Bounds on the spin states of a dimer of σ-, π- and δ-bonded ions with eight electrons

The cluster has eight orbitals and eight electrons, with model parameters in eV:
- ion A: orbitals σ, π, π′ and δ at ε = 0, with σ raised by 1; U = 3, J = 0.7
- ion B: orbitals σ, π, π′ and δ at ε = −1, with σ raised by 1; U = 3, J = 0.7
Each atom has Σ εᵢnᵢ + U Σ nᵢ↑nᵢ↓, plus Kanamori's (U − 5J/2)nᵢnⱼ − 2J Sᵢ·Sⱼ + J(c†ᵢ↑c†ᵢ↓cⱼ↓cⱼ↑ + h.c.) for each pair of its orbitals. The hopping −t Σσ (c†ᵢσ cⱼσ + h.c.) has t = 1.6 for A(σ)–B(σ); t = 0.8 for A(π)–B(π) and A(π′)–B(π′); t = 0.2 for A(δ)–B(δ).

E(S) is this finite model's lowest energy with total spin S, measured from 8.8 eV, the rounded minimum without hopping. Which spin is lowest, and how much of the Hilbert space does a proof need?

Bounds are rounded outwards (lower ones down, upper ones up, after a tiny safety margin that can shift even round values). Unless stated otherwise, differences and percentages come from the printed numbers.

Write n(s) for an atom with n electrons and spin s. The atomic multiplets used below are
- A: 2(1) at 0.9; 3(3/2) at 2.7 and 3.7; 3(1/2) at 4.8 and 5.8; 4(2) at 6.4; 4(1) at 8.679, 9.2 and 11.121; 5(3/2) at 14.2 and 15.2
- B: 3(3/2) at −0.3 and 0.7; 4(2) at 2.4; 4(1) at 4.679, 5.2 and 7.121; 5(3/2) at 9.2 and 10.2; 5(1/2) at 11.3 and 12.3; 6(1) at 17.9

Sort the states of spin S into classes by the multiplet on each atom. If a state's parts have lengths xₖ, then ⟨H⟩ ≥ Σ fₖxₖ² − 2Σ τₖₗxₖxₗ, where fₖ is class k's atomic energy and τₖₗ, for l < k, is the norm of the hopping between two classes. So this comparison matrix's lowest eigenvalue bounds E(S) from below. H also conserves the parity of the electron count in each of {A(σ), B(σ)}, {A(π), B(π)}, {A(π′), B(π′)} and {A(δ), B(δ)}, so each parity sector can have its own matrix, and E(S) is at least the least of their bounds. Numerically a lowest state lies in (even, even, even, even) for S = 0 and 3. There the matrix has 89 classes for S = 0 and seven classes for S = 3, of which the table lists the main ones.

class | A B | f | τ to earlier rows, S = 0 | τ to earlier rows, S = 3 | x² at the bound, S = 0 | true weight
1 | 4(2) 4(2) | 0 | – | – | 0.513 | 0.678
2 | 4(1) 4(2) | 2.8 | no such state | – | – | –
3 | 4(2) 4(1) | 2.8 | no such state | – | – | –
4 | 3(3/2) 5(3/2) | 2.7 + 10.2 − 8.8 = 4.1 | 1.79 to 1 | 1.13 to 1, 1.39 to 2, 1.39 to 3 | 0.097 | 0.100
5 | 3(3/2) 5(3/2) | 3.7 + 9.2 − 8.8 = 4.1 | 1.28 to 1 | 0.812 to 1, 0.800 to 2, 0.800 to 3 | 0.091 | 0.070
6 | 4(1) 4(1) | 4.558 | 0.380 to 4, 0.530 to 5 | no such state | 0.013 | 0.007
7 | 4(1) 4(1) | 5.6 | 1.39 to 4, 0.995 to 5 | no such state | 0.055 | 0.021
8 | 5(3/2) 3(3/2) | 14.2 + 0.7 − 8.8 = 6.1 | 1.28 to 1, 0.530 to 6, 0.995 to 7 | 0.812 to 1, 0.800 to 2, 0.800 to 3 | 0.045 | 0.034
9 | 5(3/2) 3(3/2) | 15.2 − 0.3 − 8.8 = 6.1 | 1.79 to 1, 0.380 to 6, 1.39 to 7 | 1.13 to 1, 1.39 to 2, 1.39 to 3 | 0.053 | 0.053
10 | 4(1) 4(1) | 8.679 + 7.121 − 8.8 = 7 | 1.21 to 4, 0.167 to 5, 1.68 to 8, 0.120 to 9 | no such state | 0.016 | 0.006
11 | 4(1) 4(1) | 11.121 + 4.679 − 8.8 = 7 | 0.120 to 4, 1.68 to 5, 0.167 to 8, 1.21 to 9 | no such state | 0.018 | 0.007
12 | 3(1/2) 5(1/2) | 4.8 + 12.3 − 8.8 = 8.3 | 0.295 to 6, 1.96 to 7, 0.935 to 10, 0.0929 to 11 | no such state | 0.008 | 0.002
13 | 3(1/2) 5(1/2) | 5.8 + 11.3 − 8.8 = 8.3 | 0.375 to 6, 1.39 to 7, 0.118 to 10, 1.19 to 11 | no such state | 0.014 | 0.002
14 | 2(1) 6(1) | 10 | 1.33 to 4, 1.85 to 5, 1.03 to 12, 1.31 to 13 | no such state | 0.012 | 0.008
the rest | … | … | … | … | 0.065 | 0.012

With their entries unrounded, the whole matrices' lowest eigenvalues are at least −2.276 and −1.121. Next, keep all states below a cut in f. Alone they give an upper bound. Keeping their coupling to the rest, whose own block is replaced by floors from its comparison matrix, gives a lower bound. For S = 0 the cuts keep 1, 1, 101, 858 and 1639 of 1764 states. The last row is a verified diagonalization, and the others took 68 s in all.

method | E(0) | E(1) | E(2) | E(3)
classes by charge alone | ≥ −4.252 | ≥ −3.968 | ≥ −2.846 | ≥ −1.791
classes by multiplet | ≥ −2.302 | ≥ −2.751 | ≥ −2.159 | ≥ −1.153
classes by multiplet and parity | ≥ −2.276 | ≥ −2.472 | ≥ −1.993 | ≥ −1.121
cut at 1 eV | [−2.276, 0.001] | [−2.472, 0.001] | [−1.993, 0.001] | [−1.121, 0.001]
cut at 3 eV | [−2.276, 0.001] | [−2.472, 0.001] | [−1.993, 0.001] | [−0.856, 0.001]
cut at 6 eV | [−2.276, −1.014] | [−2.472, −0.935] | [−1.748, −0.768] | [−0.856, −0.491]
cut at 10 eV | [−1.949, −1.740] | [−1.777, −1.609] | [−1.384, −1.328] | [−0.856, −0.855]
cut at 16 eV | [−1.890, −1.885] | [−1.725, −1.722] | [−1.384, −1.383] | [−0.856, −0.855]
all states | [−1.8888, −1.8887] | [−1.7247, −1.7246] | [−1.3835, −1.3834] | [−0.8551, −0.8550]

For S = 0 the multiplet bound in the sector shown misses the last row's upper end by 0.3873 eV, or 21% of |E(0)|, which measures the gain from hopping. Making the true state's couplings between classes all negative accounts for 18% of the unrounded slack; that part is interference around loops of classes. The ground state is a singlet, as the same diagonalization puts the spins not shown at or above −0.01 eV, and the triplet is 164.0 to 164.2 meV higher. Given its upper bound, the rows down to the cut at 10 eV already exclude the other spins shown. Comparing the bounds by multiplet and parity with each other would wrongly favour S = 1.

With every hopping scaled, the bound by multiplet and parity and a numerical eigenvector give these brackets.

factor | E(0) | E(1) | E(2) | E(3) | width/|E(0)|
0.25 | [−0.1245, −0.1233] | [−0.1127, −0.1111] | [−0.0885, −0.0866] | [−0.0513, −0.0497] | 0.97%
0.5 | [−0.510, −0.489] | [−0.471, −0.442] | [−0.381, −0.348] | [−0.226, −0.202] | 4.3%
1.5 | [−5.613, −4.000] | [−6.370, −3.691] | [−4.834, −2.974] | [−2.612, −1.951] | 40%
2 | [−9.720, −6.582] | [−10.746, −6.145] | [−8.027, −4.901] | [−4.324, −3.311] | 48%